Lowest level of a polyomino of 18 squares with repulsive and attractive walls

A B · C ·
D E · F ·
G H · I ·
J K L M N
O P Q R ·

In the union of these 18 unit squares, a particle has the energy ∫|∇ψ|² + ∮αψ², so that ∂ψ/∂n + αψ = 0 on the boundary. Here α = −0.5 along the right of CFI, the bottom of N and the top of N; and α = 1 on every other wall. Bound the lowest eigenvalue λ, in the continuum, and decide its sign. How does λ respond to a change of one wall?

Bounds are rounded outwards (lower ones down, upper ones up). Gaps come from the printed numbers.

A constant ψ gives λ ≤ (1×21 − 0.5×5)/18 = 37/36. Along a straight run of squares, the energy per unit probability is at least the lowest level of an interval with the same length and end coefficients.

direction | runs | length | α at the ends | level ≥
along x | AB, DE, GH | 2 | 1, 1 | 0.740
along x | C, F, I | 1 | −0.5, 1 | 0
along x | JKLMN | 5 | 1, 1 | 0.208
along x | OPQR | 4 | 1, 1 | 0.289
along y | ADGJO, BEHKP, CFIMR | 5 | 1, 1 | 0.208
along y | LQ | 2 | 1, 1 | 0.740
along y | N | 1 | −0.5, −0.5 | −1.090

No square's two runs are cheaper than N's, so slicing gives λ ≥ −0.882.

From above, try a piecewise bilinear ψ with these corner values:

 0  0  0  5 10  ·
 0  0  0  9 17  ·
 1  1  1  9 19  ·
 1  2  2  7 14  8
 1  2  4  6  8  9
 1  1  2  3  2  ·

Summed over A to R, ∫|∇ψ|² = (0 + 0 + 444 + 6 + 6 + 496 + 4 + 6 + 516 + 6 + 16 + 84 + 220 + 124 + 4 + 28 + 52 + 132)/6 = 1072/3 and ∫ψ² = (0 + 0 + 4002 + 12 + 12 + 6808 + 58 + 84 + 5658 + 84 + 232 + 852 + 2860 + 3472 + 58 + 196 + 532 + 876)/36 = 6449/9. The integral of ψ² is 2944/3 where α = −0.5 and 1196/3 where α = 1. So λ ≤ 2388/6449 ≤ 0.3703.

Hersch's method gives each shared edge its own number p, and adds p∫ψ² over that edge to the energy on one side and −p∫ψ² on the other, which changes nothing in total. Each square then separates into intervals with these Robin coefficients at their ends (α at walls), and λ is at least the lowest square's level. The table gives each interval's two coefficients and its ground state, with rounded constants and coordinates measured within the square, and adds up the exact levels, each rounded down.

square | x ends: ground state | y ends: ground state | level ≥
A | (1, −0.01): cos(0.853x − 0.86) | (−0.75, 1): sinh(0.680(1−y) + 0.83) | 0.727 − 0.463 = 0.264
B | (0.01, 1): cos(0.868x − 0.012) | (−0.76, 1): sinh(0.695(1−y) + 0.86) | 0.752 − 0.483 = 0.269
C | (1, −0.5): 1 + 1.00x | (−0.34, 1): sin(0.511(1−y) + 0.47) | 0.261
D | (1, −0.05): cos(0.822x − 0.88) | (−0.67, 0.75): sinh(0.642(1−y) + 1.3) | 0.675 − 0.412 = 0.263
E | (0.05, 1): cos(0.896x − 0.056) | (−0.74, 0.76): sinh(0.734(1−y) + 2.0) | 0.802 − 0.539 = 0.263
F | (1, −0.5): 1 + 1.00x | (−0.04, 0.34): cos(0.510y + 0.078) | 0.259
G | (1, −0.41): sin(0.388x + 0.37) | (−0.33, 0.67): sin(0.327(1−y) + 0.45) | 0.150 + 0.106 = 0.256
H | (0.41, 1): cos(1.10x − 0.36) | (−0.93, 0.74): cosh(0.966(1−y) + 1.0) | 1.203 − 0.934 = 0.269
I | (1, −0.5): 1 + 1.00x | (0.23, 0.04): cos(0.506y − 0.43) | 0.255
J | (1, −0.57): sinh(0.350x + 0.37) | (0.08, 0.33): cos(0.619y − 0.13) | −0.123 + 0.382 = 0.259
K | (0.57, −0.68): cosh(0.718x + 1.1) | (0.06, 0.93): cos(0.881y − 0.068) | −0.516 + 0.775 = 0.259
L | (0.68, −0.88): cosh(0.923x + 0.94) | (0.33, 1): cos(1.06y − 0.30) | −0.853 + 1.121 = 0.268
M | (0.88, −0.56): sinh(0.395x + 0.48) | (0.97, −0.23): sin(0.642y + 0.58) | −0.157 + 0.412 = 0.255
N | (0.56, 1): cos(1.16x − 0.45) | (−0.5, −0.5): cosh(1.04y − 0.52) | 1.347 − 1.090 = 0.257
O | (1, −0.7): sinh(0.604x + 0.70) | (1, −0.08): cos(0.798y − 0.90) | −0.365 + 0.636 = 0.271
P | (0.7, −0.65): sinh(0.631x + 1.5) | (1, −0.06): cos(0.814y − 0.89) | −0.399 + 0.662 = 0.263
Q | (0.65, −0.4): sinh(0.0961x + 0.15) | (1, −0.33): sin(0.526y + 0.48) | −0.010 + 0.276 = 0.266
R | (0.4, 1): cos(1.09x − 0.35) | (1, −0.97): sinh(0.965y + 2.0) | 1.193 − 0.932 = 0.261

Hence λ ≥ 0.255, set by I and M. Subdividing tightens this. Each row below uses the optimal p on its grid for the lower bound, and Rayleigh–Ritz with piecewise biquadratic functions for the upper one. The best trial state's kinetic energy is 0.507. Graded parts grow as 1:3:5:… from both ends.

parts per side | numbers p | functions | lower | upper | gap/kinetic energy | time
1 | 23 | 99 | 0.258 | 0.298 | 7.9% | 8 ms
2 equal | 118 | 341 | 0.274 | 0.293 | 3.7% | 20 ms
4 graded | 524 | 1257 | 0.2845 | 0.2896 | 1.0% | 50 ms
8 graded | 2200 | 4817 | 0.2876 | 0.2891 | 0.30% | 0.2 s
16 graded | 9008 | 18849 | 0.28858 | 0.28892 | 0.067% | 0.8 s

The attraction is too weak to pull λ below zero, which the printed certificate is the first to prove.

With a single wall changed, the same two methods give these enclosures of λ, for seven of the twelve walls.

wall | α | lower | upper
top of N | −0.5 → 0 | 0.3784 | 0.3791
right of CFI | −0.5 → 0 | 0.5203 | 0.5216
bottom of N | −0.5 → 0 | 0.3612 | 0.3616
right of R | 1 → 0 | 0.2410 | 0.2414
left of CFI | 1 → 0 | −0.1473 | −0.1467
left of ADGJO | 1 → 0 | 0.2791 | 0.2797
top of C | 1 → 0 | 0.1289 | 0.1293